Two electrons in a prolate quantum dot

Two electrons in a trap with frequencies 1.5, 1.5 and 1 have the relative Hamiltonian H = p² + ¼[2.25(x² + y²) + z²] + λ/r on ℝ³, in oscillator units, with λ = 20. E₁ ≤ E₂ ≤ … are its singlet levels that are odd in z, with angular momentum 3 about that axis.

Bounds, including ρ, are rounded outwards (lower ones down, upper ones up). Gaps come from the printed numbers.

At λ = 0, the levels (i + ½) + 1.5(j + 1), with i odd and j = 3, 5, …, begin with 7.5 at (1, 3), 9.5 at (3, 3), 10.5 at (1, 5), 11.5 at (5, 3), 12.5 at (3, 5), 13.5 at (1, 7), 13.5 at (7, 3), 14.5 at (5, 5), 15.5 at (3, 7), 15.5 at (9, 3) and 16.5 at (1, 9). The tangent 20/r ≥ 30/3.67 − 10r²/3.67³ takes 0.8092 off each squared trap frequency, leaving modes 0.4368 and 1.2003. So E₁ ≥ 13.630 from 8.1744 + 1.5 × 0.4368 + 4 × 1.2003 and E₂ ≥ 14.504 from 8.1744 + 3.5 × 0.4368 + 4 × 1.2003.

Trial functions are rᵏ Y(l, m = 3) exp(−0.3r²), with θ the angle from the z axis and |l| ≤ k ≤ D. H sends rᵏ to [l(l + 1) − k(k + 1)]rᵏ⁻² + λrᵏ⁻¹ + (1.2k + 1.8)rᵏ + (0.2025 − 0.3125 cos²θ)rᵏ⁺², and between l = 4, 6 and 8, cos²θ has diagonal 3/11, 13/33, 25/57 and couplings √(48/1573) and √(88/1989).

Levels rise with λ, and if Eₙ₊₁ ≥ ρ, a state with mean η < ρ and variance σ² proves Eₙ ≥ η − σ²/(ρ − η). So start from E₁₁ ≥ 16.5, and raise λ while the Ritz value of E₁₀ (D = 28) stays under that.
λ | Ritz values just below η | η − σ²/(ρ − η) | from here on
3 | 14.28, 14.46, 15.30, 16.23 | 16.3308 − (6.3×10⁻¹¹)/(16.5 − 16.3308) | E₁₀ ≥ 16.33
3 | 13.38, 14.28, 14.46, 15.30 | 16.2328 − (2.3×10⁻⁹)/(16.33 − 16.2328) | E₉ ≥ 16.232
6 | 13.17, 14.23, 15.05, 15.39 | 16.0755 − (5.3×10⁻¹¹)/(16.232 − 16.0755) | E₈ ≥ 16.075
8 | 13.14, 13.71, 14.79, 15.55 | 16.0002 − (1.1×10⁻¹²)/(16.075 − 16.0002) | E₇ ≥ 16
9.5 | 12.37, 13.61, 14.11, 15.20 | 15.9248 − (1.1×10⁻¹⁰)/(16 − 15.9248) | E₆ ≥ 15.924
12 | 11.61, 13.09, 14.37, 14.78 | 15.8838 − (1.2×10⁻¹²)/(15.924 − 15.8838) | E₅ ≥ 15.883
16 | 12.84, 14.21, 15.54 | 15.8235 − (4.6×10⁻¹²)/(15.883 − 15.8235) | E₄ ≥ 15.823
16.5 | 12.99, 14.34 | 15.6760 − (4.6×10⁻¹³)/(15.823 − 15.6760) | E₃ ≥ 15.675

At λ = 20, take ρ = 15.675. On the lowest two Ritz vectors, each negative eigenvalue μ of H − ρ against (H − ρ)² gives one of Lehmann's lower bounds ρ + 1/μ, from E₂ down. E₁'s gap is relative to its Coulomb shift 6.51.
D | functions | E₂ | E₁ | σ² for E₁ | gap | time
6 | 4 | [14.02, 16.12] | ≤ 14.138 | 0.34 | – | 6 ms
8 | 9 | [14.08, 15.47] | [13.06, 14.03] | 0.067 | 15% | 8 ms
12 | 25 | [15.253, 15.296] | [14.01244, 14.01282] | 0.00060 | 0.0058% | 20 ms
16 | 49 | [15.29240, 15.29262] | [14.01274422, 14.01274509] | 1.4×10⁻⁶ | 1.3×10⁻⁵% | 30 ms
24 | 121 | [15.292607771, 15.292607772] | [14.012744971, 14.012744972] | 1.3×10⁻¹² | 1.5×10⁻⁸% | 80 ms
For E₁ alone, ρ = 14.504 would have served too. E₁'s trial state has weights 0.7555, 0.2170, 0.0256, 0.0018 in l = 4, 6, 8, 10, and under 0.0001 in each other l.